How many s, p, d, f and g electrons does Cf⁴⁺ have?

The californium ion Cf⁴⁺ has 94 electrons and a fixed nucleus, with H = Σᵢ(−½∇ᵢ² − 98/rᵢ) + W (continuum, nonrelativistic, atomic units), where W sums 1/rᵢⱼ over 4371 pairs. Let n count the electrons with orbital angular momentum l. Bound ⟨n⟩ in an exact ground state, of energy E.

Bounds are rounded outwards (lower ones down, upper ones up). The gap and percentages come from the printed numbers.

The Hartree–Fock determinant [Rn] 5f⁸ ⁷F gives E ≤ −29814. So for any number t, a lower bound L on H + tn gives, in the ground state, t⟨n⟩ ≥ L − E ≥ L + 29814. Smearing the 94 electrons to Gaussians of width s lowers their repulsion, and their difference from a screening charge (charges q shaped like exp(−r²/a²)) has a positive Coulomb energy. Dropping that square gives Onsager's inequality W ≥ Σᵢu(rᵢ) − D, with u(r) = maxₛ[Σq erf(r/√(a² + s²))/r − 1/(√(2π)s)] and D = ΣΣqq′/√(π(a² + a′²)). That leaves independent electrons, whose lowest levels we add up. At t = 0, (q, a) = (3.6, 0.021), (15.1, 0.078), (37.8, 0.24), (36, 0.76) gives D ≤ 11338.50 (the unrounded sum of self-energies near 246, 1166, 2375, 680 and cross terms near 759, 637, 192, 2552, 803, 1927). At a few radii, with one term for each Gaussian and the smeared electron's self-energy last, adding the terms as rounded:

r | best s | u(r) | screened charge 98 − ru
0.01 | 0.011 | 162 + 215 + 177 + 53 − 36 = 571 | 92.3
0.03 | 0.016 | 107 + 204 + 176 + 53 − 25 = 515 | 82.6
0.1 | 0.035 | 36.0 + 136.2 + 166.4 + 53.1 − 11.4 = 380.3 | 60.0
0.3 | 0.082 | 12.0 + 50.3 + 114.1 + 50.5 − 4.9 = 222.0 | 31.4
1 | 0.28 | 3.60 + 15.10 + 37.80 + 33.09 − 1.42 = 88.17 | 9.8
3 | 1.2 | 1.20 + 5.03 + 12.59 + 11.97 − 0.33 = 30.46 | 6.6

Lower bounds on the filled levels of −½∇² − 98/r + u are 1s² −4245.65, 2s² −753.71, 2p⁶ −733.01, 3s² −197.69, 3p⁶ −186.92, 3d¹⁰ −166.25, 4s² −53.87, 4p⁶ −48.68, 4d¹⁰ −38.82, 4f¹⁴ −25.05, 5s² −13.80, 5p⁶ −11.65, 5d¹⁰ −7.78, 6s² −3.76, 6p⁶ −3.13, 5f⁸ −3.12, so E ≥ −18941.46 − 11338.50 ≥ −30280. That gap, 466 or 1.6% of the upper bound's size, gets divided by t, so t can't be small, while a large t distorts the atom.

The term tn shifts every level of one l by t, so t > 0 bounds the count from below and t < 0 from above. Each time the screening is refitted and the levels are refilled. An l that the determinant leaves empty is only lowered. The table has the best t of a round series, and, if that gives information, a smaller and a larger one.

l | t | L | count
s | 100 | −29555 | ≥ 2.5
s | 200 | −28957 | ≥ 4.2
s | 500 | −27756 | ≥ 4.1
s | −20 | −30745 | ≤ 46.6
s | −50 | −31908 | ≤ 41.9
s | −100 | −34393 | ≤ 45.8
p | 100 | −28719 | ≥ 10.9
p | 200 | −27525 | ≥ 11.4
p | 500 | −25702 | ≥ 8.2
p | −20 | −31098 | ≤ 64.2
p | −50 | −32664 | ≤ 57.0
p | −100 | −35910 | ≤ 61.0
d | 20 | −29823 | ≥ −0.5 (no information)
d | 50 | −29275 | ≥ 10.7
d | 100 | −28775 | ≥ 10.3
d | −20 | −31189 | ≤ 68.8
d | −50 | −32873 | ≤ 61.2
d | −100 | −36309 | ≤ 65.0
f | 20 | −29987 | ≥ −8.7 (no information)
f | 50 | −29794 | ≥ 0.4
f | 100 | −29794 | ≥ 0.2
f | −20 | −31030 | ≤ 60.8
f | −50 | −32475 | ≤ 53.3
f | −100 | −35518 | ≤ 57.1
g | −20 | −30666 | ≤ 42.6
g | −50 | −31783 | ≤ 39.4
g | −100 | −34522 | ≤ 47.1

With the s levels raised by 200, (q, a) = (3.5, 0.021), (14.2, 0.075), (35.6, 0.23), (39.2, 0.74) gives D ≤ 11104.31 and, per electron, the lower bounds 1s² −4051.63, 2p⁶ −738.26, 2s² −558.92, 3p⁶ −191.32, 3d¹⁰ −170.91, 4p⁶ −51.26, 4d¹⁰ −41.47, 4f¹⁴ −27.90, 5p⁶ −12.39, 5d¹⁰ −8.42, 5f¹⁴ −3.54, 6p⁶ −3.22, 6d² −2.21, so H + tn ≥ −17852.38 − 11104.31 ≥ −28957. Compared with t = 0, the filling has 6 more in 5f and 2 more in 6d, with 2 fewer in 3s, 2 fewer in 4s, 2 fewer in 5s and 2 fewer in 6s. Hence the s count is ≥ (−28957 + 29814)/200 ≥ 4.2.

With the p levels lowered by 50, (q, a) = (4.6, 0.024), (18.6, 0.092), (38.6, 0.29), (27.7, 2) gives D ≤ 9380.64 and, per electron, the lower bounds 1s² −4273.86, 2p⁶ −811.37, 2s² −782.42, 3p⁶ −265.22, 3s² −225.99, 3d¹⁰ −194.78, 4p⁶ −123.79, 5p⁶ −81.07, 4s² −78.93, 6p⁶ −64.58, 4d¹⁰ −64.19, 7p⁶ −56.95, 8p⁶ −53.44, 9p⁶ −51.98, 10p⁶ −51.32, 4f¹² −51.06, so H + tn ≥ −23283.14 − 9380.64 ≥ −32664. Compared with t = 0, the filling has 6 more in 7p, 6 more in 8p, 6 more in 9p and 6 more in 10p, with 2 fewer in 4f, 2 fewer in 5s, 10 fewer in 5d, 8 fewer in 5f and 2 fewer in 6s. Hence the p count is ≤ (−32664 + 29814)/(−50) ≤ 57.0.

With the f levels raised by 50, (q, a) = (4.3, 0.023), (18.4, 0.087), (30.7, 0.29), (39.7, 0.87) gives D ≤ 10165.53 and, per electron, the lower bounds 1s² −4265.72, 2s² −776.20, 2p⁶ −754.90, 3s² −219.95, 3p⁶ −209.30, 3d¹⁰ −189.14, 4s² −68.47, 4p⁶ −63.42, 4d¹⁰ −54.10, 5s² −20.06, 5p⁶ −17.72, 5d¹⁰ −13.48, 6s² −5.10, 6p⁶ −4.23, 6d¹⁰ −2.78, 5g¹² −2.04, so H + tn ≥ −19627.90 − 10165.53 ≥ −29794. Compared with t = 0, the filling has 12 more in 5g and 10 more in 6d, with 14 fewer in 4f and 8 fewer in 5f. Hence the f count is ≥ (−29794 + 29814)/50 ≥ 0.4.

Taking the best rows, and that each count lies between 0 and 94:

l | determinant | certified
s | 2 + 2 + 2 + 2 + 2 + 2 | 4.2 to 41.9
p | 6 + 6 + 6 + 6 + 6 | 11.4 to 57.0
d | 10 + 10 + 10 | 10.7 to 61.2
f | 14 + 8 | 0.4 to 53.3
g | 0 | 0.0 to 39.4

The lower bounds account for 26.7 of the 94 electrons, or 28%. The table shows a positive mean count for s, p, d and f, and leaves that open for g.